Certifying the spin gap of a C₁₂H₁₂ hydrocarbon with one square in the Pariser–Parr–Pople model

The molecule is C₁₂H₁₂, with the SMILES C=CC(C=C)=CC=CC1=CC=C1. Its 12 carbons, numbered in that order, have one π orbital each, and the 12 bonds are 1–2–3–4–5, 6–7–…–12, 3–6 and 9–12. The Hamiltonian is H = −Σ tᵢⱼhᵢⱼ + U Σ nᵢ↑nᵢ↓ + Σ Vᵢⱼ(nᵢ − 1)(nⱼ − 1), where hᵢⱼ = Σσ (c†ᵢσ cⱼσ + h.c.) hops along a bond. The hopping tᵢⱼ is 2.6 eV on 1–2, 3–6, 4–5 and 7–8, 2.2 eV on 2–3, 3–4, 6–7 and 8–9, and 2.4 eV on the other bonds, with U = 11.26 eV. The geometry is idealized as flat, with bonds of 1.4 Å, regular rings, radial bonds from the rings and 120° angles in the chains; 1–2–3–4, 6–3–4–5, 2–3–6–7, 3–6–7–8, 6–7–8–9 and 7–8–9–12 are trans. The last sum has each pair of atoms once. At r Å apart, Vᵢⱼ is Ohno's form U/√(1 + (Ur/14.4)²) rounded to 0.01 eV, which at the shortest distances gives 7.59 eV at 1.40 Å, 6.11 eV at 1.98 Å and 5.25 eV at 2.425 Å.

For 12 π electrons in this finite lattice model, E(S) is the lowest energy with total spin S. Which spin lies lowest, and by how much?

Bounds are rounded outwards (lower ones down, upper ones up). Gaps and ratios come from the rounded numbers.

The Hückel levels are ±5.2414, ±4.7494, ±3.2372, ±2.6000, ±1.4736 and 0 (twice) eV, so 12 free electrons leave an open shell, with two in the two orbitals at 0 eV. Atoms 1, 3, 5, 7, 9 and 11 form one sublattice, against six in the other, so Ovchinnikov's rule suggests S = 0. The table has the first four of the seven possible spins.

S | multiplets | free electrons | E(S) ≤ (Lanczos vector)
0 | 226,512 | −34.60 | −24.931
1 | 382,239 | −34.60 | −24.643
2 | 196,625 | −31.66 | −22.306
3 | 44,044 | −26.46 | −18.548

The trial states suggest Δ = E(1) − E(0) ≈ 0.288 eV, but a positive lower bound on Δ needs a lower bound on E(1) above −24.931 eV. We minimize ⟨H⟩ over moments for which ⟨A†B⟩ is a positive semidefinite matrix, and verify the dual solution in interval arithmetic. The sector enters as ⟨A†Z⟩ = 0 for Z = Σnᵢ − 12 and the total Sᶻ − S and S⁺, which annihilate a multiplet's top state. Moments are averaged over particle–hole conjugation. Rung 0 draws A and B from 1, cᵢσ, nᵢ, nᵢ↑nᵢ↓, cᵢ↑cᵢ↓ and the spins Sᵢ, and each later rung adds a family, all together with adjoints, spin-rotated images and i ↔ j.

rung | added | moments | seconds | E(0) ≥ | E(1) ≥ | Δ ≥ | Δ ≤
0 | – | 312 and 552 | 0.5 | −34.604 | −34.604 | −9.673 | 9.961
1 | nᵢ↓cᵢ↑ on the 12 atoms | 408 and 750 | 0.8 | −29.644 | −29.226 | −4.295 | 5.001
2 | c†ᵢσ cⱼσ′ and cᵢσ cⱼσ′ on the 12 bonds | 876 and 1865 | 6.0 | −26.749 | −25.883 | −0.952 | 2.106
3 | Sᶻᵢcⱼ↑ + S⁻ᵢcⱼ↓ on the 12 bonds | 1220 and 2553 | 14 | −25.943 | −25.502 | −0.571 | 1.300
4 | nᵢcⱼ↑ on the 12 bonds | 1772 and 3669 | 35 | −25.634 | −25.212 | −0.281 | 0.991

No rung proves Δ > 0: the last leaves 0.569 eV between the bounds on E(1), which is 2.0 times the expected gap. The differences of each rung's two lower bounds, 0.418, 0.866, 0.441 and 0.422 eV from rung 1 on, are only estimates. At rung 2, a rotation-invariant mixture with only ⟨S²⟩ ≥ 2 has 876 moments and gives E(1) ≥ −26.613 eV, a loss of 0.730 eV. Keeping Sᶻ = 1 but dropping the condition on S⁺ gives −25.892 eV, a loss of 0.009 eV.

Some uncertified moments at rung 4, beside the trial states', are:

moment | S = 0, optimum | S = 0, trial | S = 1, optimum | S = 1, trial
⟨Sᶻ₁⟩ | 0.000 | 0.000 | 0.060 | 0.041
⟨Sᶻ₂⟩ | 0.000 | 0.000 | −0.013 | −0.018
⟨Sᶻ₃⟩ | 0.000 | 0.000 | 0.077 | 0.075
⟨Sᶻ₄⟩ | 0.000 | 0.000 | −0.013 | −0.019
⟨Sᶻ₅⟩ | 0.000 | 0.000 | 0.060 | 0.042
⟨Sᶻ₆⟩ | 0.000 | 0.000 | 0.001 | −0.044
⟨Sᶻ₇⟩ | 0.000 | 0.000 | 0.096 | 0.129
⟨Sᶻ₈⟩ | 0.000 | 0.000 | −0.005 | −0.057
⟨h₁₂⟩ | 1.702 | 1.768 | 1.693 | 1.762
⟨h₂₃⟩ | 0.763 | 0.658 | 0.769 | 0.667
⟨h₃₄⟩ | 0.753 | 0.644 | 0.761 | 0.655
⟨h₃₆⟩ | 1.403 | 1.518 | 1.358 | 1.487
⟨h₄₅⟩ | 1.705 | 1.770 | 1.694 | 1.764
⟨h₆₇⟩ | 0.973 | 0.805 | 0.989 | 0.851
⟨h₇₈⟩ | 1.401 | 1.505 | 1.367 | 1.440
⟨h₈₉⟩ | 1.035 | 0.898 | 1.036 | 0.975
electrons per orbital at −2.6000 | 1.936 | 1.940 | 1.937 | 1.940
electrons per orbital at −1.4736 | 1.845 | 1.817 | 1.797 | 1.833
electrons per orbital at 0.0000 | 1.000 | 1.000 | 1.000 | 1.000
electrons per orbital at 1.4736 | 0.155 | 0.183 | 0.203 | 0.167